Sharing the kinetic energy among the terms of the potential −2/r + √r

In the continuum in three dimensions, H = −∇² + V(r) (ħ = 1, mass ½), with V(r) = −2/r + √r. Bound the lowest level E for ℓ = 0, ℓ = 4 and ℓ = 6 by splitting H into two one-term problems. Errors, in brackets, are relative to the kinetic energy.

Bounds are rounded outwards (lower ones down, upper ones up), and the scaled levels ε are rounded down. Errors come from the printed numbers.

Give each term a share x of T = −∇². The lowest level of a sum is at least the sum of the lowest levels, which by scaling are 4ε/x for −2/r and x^(1/5) ε for √r. Each ε is the level for coefficients of unit size. It depends on λ, where the centrifugal term is (λ² − ¼)/r². For −1/r, ε = −1/(1 + 2λ)². Validated node counts bound ε from below in the other cases. The best shares make ⟨T⟩ equal in the pieces' own ground states. Next, λ²/r² can have its own shares y, so that a piece's kinetic part is proportional to x(−d²/dr² − 1/(4r²)) + yλ²/r², and its own λ is λ√(y/x). The best y make the pieces agree on ⟨1/r²⟩ too. Moments are uncertified, as is a piece's slack, which is its energy in the true state minus its lowest level. Errors are measured from the middle of the true level's interval.

For ℓ = 0, λ = 0.5, and the true level has 0.104355 < E < 0.104356, ⟨T⟩ ≈ 1.47 and ⟨1/r²⟩ ≈ 2.81. With ε = −0.25 and 1.83339, equal shares give −2.000 + 1.596, or E ≥ −0.41 (35%), and ⟨T⟩ ≈ 4.00 and 0.638. Shares 0.824 and 0.176 give −1.2136 + 1.2953, or E ≥ 0.081 (1.6%), with ⟨T⟩ ≈ 1.47 and 1.47, and ⟨1/r²⟩ ≈ 2.95 and 2.24. With both kinds of share:
term | x | y | own λ | ε | level | ⟨1/r²⟩ | share of slack
−2/r | 0.76 | 0.893 | 0.54199 | −0.230259 | −1.2119 | 2.82 | 28%
√r | 0.24 | 0.107 | 0.33385 | 1.73704 | 1.3057 | 2.83 | 72%
This sums to E ≥ 0.093 (0.77%), so y removes 51% of the error. The radial function exp(−½r/b) has ⟨H⟩ ≈ 0.25/b² − 1/b + 1.66168√b. At b = 0.41 that is 1.48721 − 2.43902 + 1.06399, so E ≤ 0.1122 (0.53%). The radial function exp(−½(r/b)^1.1) has ⟨H⟩ ≈ 0.35293147/b² − 1.186075/b + 1.5077043√b. At b = 0.489 that is 1.475953 − 2.425511 + 1.054316, so E ≤ 0.10476 (0.028%).

For ℓ = 4, λ = 4.5, and the true level has 2.8778889 < E < 2.8778890, ⟨T⟩ ≈ 0.787 and ⟨1/r²⟩ ≈ 0.0334. With ε = −0.01 and 3.21233, equal shares give −0.0800 + 2.7965, or E ≥ 2.716 (21%), and ⟨T⟩ ≈ 0.160 and 1.12. Shares 0.225 and 0.775 give −0.17778 + 3.05267, or E ≥ 2.8748 (0.39%), with ⟨T⟩ ≈ 0.790 and 0.788, and ⟨1/r²⟩ ≈ 0.0351 and 0.0331. With both kinds of share:
term | x | y | own λ | ε | level | ⟨1/r²⟩
−2/r | 0.11 | 0.242 | 6.6746 | −0.00485677 | −0.176610 | 0.0335
√r | 0.89 | 0.758 | 4.1529 | 3.12641 | 3.054386 | 0.0334
This sums to E ≥ 2.87777 (0.015%), so y removes 96% of the error. The radial function r⁴ exp(−½(r/b)^1.5) has ⟨H⟩ ≈ 2.0915302/b² − 0.57402348/b + 1.9134116√b. At b = 1.63 that is 0.7872070 − 0.3521616 + 2.4428804, so E ≤ 2.877926 (0.0047%).

For ℓ = 6, λ = 6.5, and the true level has 3.40064916 < E < 3.40064917, ⟨T⟩ ≈ 0.836 and ⟨1/r²⟩ ≈ 0.0177. With ε = −1/196 and 3.65155, equal shares give −0.0408 + 3.1789, or E ≥ 3.138 (31%), and ⟨T⟩ ≈ 0.0816 and 1.27. Shares 0.156 and 0.844 give −0.13082 + 3.52976, or E ≥ 3.3989 (0.21%), with ⟨T⟩ ≈ 0.839 and 0.836, and ⟨1/r²⟩ ≈ 0.0184 and 0.0176. With both kinds of share:
term | x | y | own λ | ε | level | ⟨1/r²⟩
−2/r | 0.072 | 0.165 | 9.8399 | −0.00233836 | −0.1299089 | 0.0177
√r | 0.928 | 0.835 | 6.1657 | 3.58367 | 3.5305113 | 0.0177
This sums to E ≥ 3.400602 (0.0056%), so y removes 97% of the error. The radial function r⁶ exp(−½(r/b)^1.5) has ⟨H⟩ ≈ 2.5822141/b² − 0.4565371/b + 2.13050647√b. At b = 1.76 that is 0.83361767 − 0.25939608 + 2.82643623, so E ≤ 3.4006579 (0.0010%).